Ground-state conditions on ⟨XX + YY⟩ for the spin-1/2 XXZ model in a field on a 1/4-depleted simple cubic lattice, J = (1, 0.8), Δ = 2, h = 3

Spins 1/2 with Pauli matrices X, Y, Z sit on an infinite simple cubic lattice with 1/4 of its sites removed. Its 3D cell has three sites (A1, A2, B), and B(1,0,0) is B shifted by (1,0,0) cells. Each cell's six bonds form two symmetry classes:
class 1, J₁ = 1: A1–B, A1–B(1,0,0), A2–B, A2–B(1,0,0) (making one-dimensional strands)
class 2, J₂ = 0.8: A1–A2(0,1,0), A1–A2(0,0,1) (making chains)
H = Σ J (XᵢXⱼ + YᵢYⱼ + Δ ZᵢZⱼ) − h Σ Zᵢ counts each bond once, with Δ = 2 and h = 3. Bound t₁, the mean of ⟨XX + YY⟩ over the class-1 bonds, from both sides, for every periodic state that has the least energy per site, e.

Bounds and ranges are rounded outwards (lower ends down, upper ends up), and a tiny safety margin can shift even round values. Widths and percentages come from the printed numbers.

Let t₁, t₂ be the means of ⟨XX + YY⟩ over each class, z₁, z₂ those of ⟨ZZ⟩ over each class and m(A), m(B) those of ⟨Z⟩ over each letter's sites. Then e = (4/3)t₁ + (8/15)t₂ + (8/3)z₁ + (16/15)z₂ − 2m(A) − m(B). Averaged over spin rotations about z, a bond has ⟨XX⟩ = ⟨YY⟩ = t/2. A ground state is stationary, ⟨[H, O]⟩ = 0 for any local O. It is also stable, ⟨P†[H, P]⟩ ≥ 0, as no local operator P can lower its energy (Bratteli–Kishimoto–Robinson). Both conditions are linear in the state, so they survive averaging over symmetries.

Call A1 site 0 and its neighbours B, B(1,0,0), A2(0,1,0), A2(0,0,1) sites 1 to 4. Then
  [H, X₀]/2i = −3Y₀ + 2Y₀Z₁ + 2Y₀Z₂ + 1.6 Y₀Z₃ + 1.6 Y₀Z₄ − Z₀Y₁ − Z₀Y₂ − 0.8 Z₀Y₃ − 0.8 Z₀Y₄
  [H, Y₀]/2i = 3X₀ − 2X₀Z₁ − 2X₀Z₂ − 1.6 X₀Z₃ − 1.6 X₀Z₄ + Z₀X₁ + Z₀X₂ + 0.8 Z₀X₃ + 0.8 Z₀X₄
For P = aX₀ + ibY₀, stability reads a²(3m(A) − 4z₁ − 3.2 z₂ − t₁ − 0.8 t₂) + 2ab(−3 + 4m(B) + 3.2 m(A)) + b²(3m(A) − 4z₁ − 3.2 z₂ − t₁ − 0.8 t₂) ≥ 0 for all real a and b. In particular a = ±b gives 12.4 m(A) − 8z₁ − 6.4 z₂ − 2t₁ − 1.6 t₂ − 6 + 8m(B) ≥ 0 and −0.4 m(A) − 8z₁ − 6.4 z₂ − 2t₁ − 1.6 t₂ + 6 − 8m(B) ≥ 0.
Stationarity of Y₀X₁, with equivalent strings merged and A1(−1,0,0) as site 5, A2 as site 6 and A2(−1,0,0) as site 7, is
  m(A) − m(B) − 2⟨X₀X₁Z₂⟩ − 3.2 ⟨X₀X₁Z₃⟩ + 2⟨Y₀Y₁Z₅⟩ + 2⟨Y₀Y₁Z₆⟩ + 2⟨Y₀Y₁Z₇⟩ − ⟨Y₀Z₁Y₅⟩ − ⟨Y₀Z₁Y₆⟩ − ⟨Y₀Z₁Y₇⟩ + ⟨Z₀X₁X₂⟩ + 1.6 ⟨Z₀X₁X₃⟩ = 0.

Any state bounds e from above. These repeat a unit along the given cell vectors, perhaps with commuting or disjoint gates on top, so that interval arithmetic can evaluate them on the infinite lattice.
optimized unit | repeated by | e ≤
six unentangled spins | (1,0,0) (0,1,1) (0,1,−1) | −3.7333
six spins with 12 commuting gates exp(−iθSᶻSᶻ), one a bond, in local axes | (1,0,0) (0,1,1) (0,1,−1) | −4.0313
one 12-site cluster | (1,1,−1) (1,−1,1) (1,−1,−1) | −3.9289
one 12-site cluster joined by one 4-site, two 3-site and one 2-site gate | (1,1,−1) (1,−1,1) (1,−1,−1) | −4.0235

The matrix ⟨P†Q⟩ over any list of operators is positive semidefinite in every state. A ground state averaged over symmetries keeps its energy, so entries can be equated under translations and 8 point operations, and many vanish or coincide by spin symmetries and time reversal. Optimizing over the remaining entries, or moments, is a semidefinite program, whose dual certificate is verified in interval arithmetic. Lists are centred on A1 and B, with 1 included, and reach is the sum of an operator's sites' distances from the centre, in bonds. This positivity uses X, Y, Z to reach 2 (48+45); H's own bond strings to reach 3 (48+48); other Pauli strings on bonds to reach 1 (24+24); products of spins two steps apart to reach 2 (153+144). Stability uses X, Y, Z to reach 2 (48+45); bond strings to reach 1 (36+36). The equations come from those short products O of two listed operators whose commutator needs no new moment. Each row minimizes and maximizes t₁, and also e where no trial energy is assumed.
row | constraints | moments | equations | t₁ | width, of the possible 4 | e | seconds for t₁
1 | positivity, and e at most the unentangled state's | 989 | 0 | −1.006 to 0.054 | 27% | ≥ −4.1294 | 3
2 | positivity, and e at most the best trial state's | 989 | 0 | −0.754 to −0.214 | 14% | ≥ −4.1294 | 3
3 | positivity and stationarity, with no trial state | 989 | 10 | −1.191 to 1.194 | 60% | −4.1287 to 6.7334 | 2
4 | row 3, and stability for P on one site | 989 | 10 | −1.186 to 0.001 | 30% | −4.1287 to −0.5999 | 3
5 | row 3, and stability for sums of one-site operators | 1127 | 18 | −1.154 to 0.001 | 29% | −4.1287 to −0.6853 | 3
6 | row 5, with bond strings in those sums | 1472 | 60 | −1.131 to −0.040 | 27% | −4.1271 to −1.4276 | 5
7 | row 6 without stationarity | 1472 | 0 | −1.151 to −0.039 | 28% | −4.1286 to −1.4267 | 4
8 | row 6, and e at most the best trial state's | 1472 | 60 | −0.671 to −0.313 | 9.0% | ≥ −4.1271 | 6
9 | row 8 with longer lists | 2808 | 90 | −0.471 to −0.331 | 3.5% | ≥ −4.0695 | 33

Row 9 takes X, Y, Z to reach 3 (120+117); other Pauli strings on bonds to reach 3 (96+96); three-spin products to reach 2 (162+162) for positivity. The trial energy alone (row 2) leaves a window of 0.54, stability and stationarity alone (row 6) leave 1.091, and together (row 8) they leave 0.358. With no wavefunction at all, the conditions prove e ≤ −1.4276, which is weaker than even the unentangled state.

The rows' certificates aren't printed. Row 9 gives the best lower bound on e, and a trial state the best upper one. So −4.0695 ≤ e ≤ −4.0313, which is 0.2980 to 0.3362 below the unentangled state's −3.7333. Diagonalizing 12 sites with periods (1,1,−1) (1,−1,1) (0,1,1) gives an uncertified −4.0668.
The result is −0.471 ≤ t₁ ≤ −0.331, from row 9. The unentangled state has 0.000, which is ruled out, and the best trial state has −0.321, which is ruled out. Row 8 also bounds other symmetry-averaged means:
mean | proved range
t₂ | −0.657 to −0.167
z₁ | −0.932 to −0.713
z₂ | −0.935 to −0.600
XX on A1–A2 (2 steps apart) | −0.050 to 0.186
XX on A1–A1(1,0,0) (2 steps apart) | −0.068 to 0.172
XX on A1–A1(0,1,0) (3 steps apart) | −0.299 to 0.240

At other fields, row 6 needs no trial state to give:
h | t₁ | e | width of e's range, relative to its lower end
1 | −1.167 to −0.044 | −4.1131 to −1.1543 | 72%
2 | −1.152 to −0.044 | −4.1178 to −1.2266 | 70%
4 | −1.106 to −0.033 | −4.1427 to −1.7491 | 58%
5 | −1.076 to −0.025 | −4.2018 to −2.2093 | 47%
7 | −0.997 to −0.006 | −4.7955 to −3.5000 | 27%